Magnetization steps of spins 1/2 on a ring of 11 with third-neighbour bonds

All 11 sites have spin s = 1/2. H = Σ J Sᵢ·Sⱼ over 22 bonds:
J = 1 on the path 1–2–…–11, 1–4, 1–9, 1–11, 2–5, 2–10, 3–6, 3–11, 4–7, 5–8, 6–9, 7–10, 8–11
Bound the lowest energy E(S) of each total spin. With M the total Sᶻ, which M are provably the ground state's in H − hM?

Bounds on E(S) are rounded outwards (lower ones down, upper ones up), and the largest ε is rounded up. Gaps, steps and percentages come from the printed numbers.

The polarized state has E(11/2) = 22×0.25 = 5.5. A magnon Σ uᵢS⁻ᵢ lowers this by ε if εuᵢ = Σⱼ J sⱼ(uᵢ − uⱼ). Here Σⱼ J sⱼ is 2 on every site, which leads to ε(ε⁵ − 11ε⁴ + (187/4)ε³ − (385/4)ε² + (385/4)ε − 1199/32)² = 0. The largest ε is just under 3.6144 (2-fold). Magnons are bosons whose hard cores and SᶻSᶻ repulsion (J > 0) only raise the energy, so E(11/2 − k) ≥ 5.5 − 3.6144k, and ε is the saturation field.

For S = 5/2, split H − 2.875M into solvable pieces and their symmetry images, whose minima add up to a lower bound. S(A) sums the spins on the sites A, and a ⊗ b → c gives the sizes of two spins and of their sum. M′ is a piece's own M:
  0.5 S₁·S₄ − 0.5M′ is least at 1/2 ⊗ 1/2 → 0: 0.5×(−0.75) − 0.5×0 = −0.375; likewise S₁·S₉, S₂·S₅, S₂·S₁₀, S₃·S₆, S₃·S₁₁, S₄·S₇, S₅·S₈, S₆·S₉, S₇·S₁₀ and S₈·S₁₁
  0.25 S(1,3)·S(2,4,11) − 0.375M′ is least at 1 ⊗ 3/2 → 1/2: 0.25×(−2.5) − 0.375×(1/2) = −0.8125 [11 images]
Bonds in several pieces get their full J: 4×0.25 = 1 on 1–2; 0.5 + 2×0.25 = 1 on 1–4 (and bonds equivalent by symmetry). The pieces' fields total 2×0.5 + 5×0.375 = 2.875 on every site. The sum is −11×0.375 − 11×0.8125 = −13.0625, so at M = S, E(S) ≥ −13.0625 + 2.875S.

A moment bound minimizes ⟨H⟩ requiring only ⟨O†O⟩ ≥ 0 for spin polynomials O of a given degree (at degree 3, scalars and vectors on connected sites), and that S² acts as S(S+1) in the moments used. From degree 2 it also uses two facts about a sector's lowest state: ⟨[H, Sᵢ·Sⱼ×Sₖ]⟩ = 0, and ⟨[O, [H, O]]⟩ ≥ 0 for O = Σ c Sᵢ·Sⱼ. At S = 5/2 the sizes are 5 (<0.1 s), 65 (<0.1 s) and 359 (0.5 s) moments. Certified bounds on E(S), with the pieces retuned for each S:
S | multiplets | magnons ≥ | pieces ≥ | degree 1 ≥ | degree 2 ≥ | degree 3 ≥ | trial ≤
9/2 | 10 | 1.885 | 1.500 | −5.187 | 1.885 | 1.885 | 1.886
7/2 | 44 | −1.729 | −2.500 | −8.144 | −1.484 | −1.323 | −1.207
5/2 | 110 | −5.344 | −5.875 | −10.444 | −4.034 | −3.872 | −3.676
3/2 | 165 | −8.958 | −8.000 | −12.087 | −5.838 | −5.708 | −5.513
1/2 | 132 | −12.572 | −8.250 | −13.072 | −6.877 | −6.760 | −6.735

Relative to the spectrum's width, about 5.5 + 6.735 = 12.235, the worst gaps to the trial energies are 48% for magnons (at S = 1/2), 20% for pieces (at S = 3/2), 58% for degree 1 (at S = 9/2), 2.9% for degree 2 (at S = 5/2) and 1.6% for degree 3 (at S = 5/2).

M = S is lowest wherever its trial energy − hS is below the lower bound − hS′ of every other spin S′. That proves these steps below saturation:
  M = 1/2 between h = 0 and −5.708 + 6.735 = 1.027
  M = 3/2 between h = −5.513 + 6.76 = 1.247 and −3.872 + 5.513 = 1.641
  M = 5/2 between h = −3.676 + 5.708 = 2.032 and −1.323 + 3.676 = 2.353
  M = 7/2 between h = −1.207 + 3.872 = 2.665 and 1.885 + 1.207 = 3.092
  M = 9/2 between h = 1.886 + 1.323 = 3.209 and 5.5 − 1.886 = 3.614
The widest of these, at 1/11 of the full M, spans 28% of the saturation field.